Five impenetrable particles of unequal masses

Point particles of masses 1, 6, 2, 1 and 6 keep that order in a hard box of length 1. H = −Σ(1/mᵢ)∂ᵢ², and ψ vanishes at every contact, so this is a billiard in a 5-simplex. Bound its ground energy E, in units of π².

Bounds are rounded outwards (lower ones down, upper ones up). Percentages come from the printed bounds.

Equal masses m are free fermions with E = 55/m, and adding mass lowers E, so 55/6 ≤ E ≤ 55.

Let s₀, …, s₅ be the gaps. Their product φ is positive, and its local energy Hφ/φ, whose minimum is a lower bound (Barta), is 2/(s₀s₁) + 1/(3s₁s₂) + 1/(s₂s₃) + 2/(s₃s₄) + 1/(3s₄s₅). Apply AM–GM with the weights (8, 2, 5, 6, 3)/24. The resulting monomial is least at s = (8, 10, 7, 11, 9, 3)/48, so π²E ≥ 8×24³/(3³·6⁶·7⁷·8¹⁶·9⁹·10¹⁵·11¹¹·12²·18³)^(1/24), or E ≥ 17.36.

Dropping the kinetic energy of every (k + 1)-th particle turns it into a wall that may stand anywhere. A block between walls costs e/length², and by Hölder the blocks together cost at least (Σ∛e)³. Unequal blocks are triangles and tetrahedra, certified by finite elements. Their e and all cube roots are rounded down.

k | frozen particles | blocks' masses and e | cost
1 | 1, 3, 5 | (6) 1/6; (1) 1 | (0.550 + 1)³ ≥ 3.723
1 | 2, 4 | (1) 1; (2) 1/2; (6) 1/6 | (1 + 0.793 + 0.550)³ ≥ 12.86
2 | 1, 4 | (6, 2) 1.555; (6) 1/6 | (1.158 + 0.550)³ ≥ 4.982
2 | 2, 5 | (1) 1; (2, 1) 3.643 | (1 + 1.538)³ ≥ 16.34
2 | 3 | (1, 6) 2.475; (1, 6) 2.475 | (1.352 + 1.352)³ ≥ 19.77
3 | 1, 5 | (6, 2, 1) 6.832 | (1.897)³ ≥ 6.826
3 | 2 | (1) 1; (2, 1, 6) 6.729 | (1 + 1.887)³ ≥ 24.06
3 | 3 | (1, 6) 2.475; (1, 6) 2.475 | (1.352 + 1.352)³ ≥ 19.77
3 | 4 | (1, 6, 2) 7.398; (6) 1/6 | (1.948 + 0.550)³ ≥ 15.58

Each particle moves in k of its k + 1 rows, so E ≥ 3.723 + 12.86 ≥ 16.58, E ≥ (4.982 + 16.34 + 19.77)/2 ≥ 20.54 and E ≥ (6.826 + 24.06 + 19.77 + 15.58)/3 ≥ 22.07. From above, try Πsᵃ, with a power a for each gap.

gap | adjacent Σ1/m | a | Σ(1/m)/(2a − 1) | mean s
s₀ | 1 | 3/2 | 1/2 | 4/23 = 0.174
s₁ | 1 + 1/6 = 7/6 | 3/2 | 7/12 | 4/23 = 0.174
s₂ | 1/6 + 1/2 = 2/3 | 5/4 | 4/9 | 3.5/23 = 0.152
s₃ | 1/2 + 1 = 3/2 | 7/4 | 3/5 | 4.5/23 = 0.196
s₄ | 1 + 1/6 = 7/6 | 3/2 | 7/12 | 4/23 = 0.174
s₅ | 1/6 | 1 | 1/6 | 3/23 = 0.130

With Σ(2a + 1) = 23 and the fourth column's sum, Dirichlet's integral gives π²E ≤ 22×21×(259/90)/4. A polynomial factor improves on it:

degree | terms | E ≤ | excess over 24.06 | time
0 | 1 | 33.68 | 40% | 5 ms
1 | 6 | 32.63 | 36% | 5 ms
2 | 21 | 30.07 | 25% | 7 ms
3 | 56 | 29.45 | 22% | 10 ms

So 24.06 ≤ E ≤ 29.45, where the lower bound is the cost of freezing particle 2, since each row is a bound by itself. The last trial state has the mean gaps (0.172, 0.181, 0.156, 0.203, 0.185, 0.103).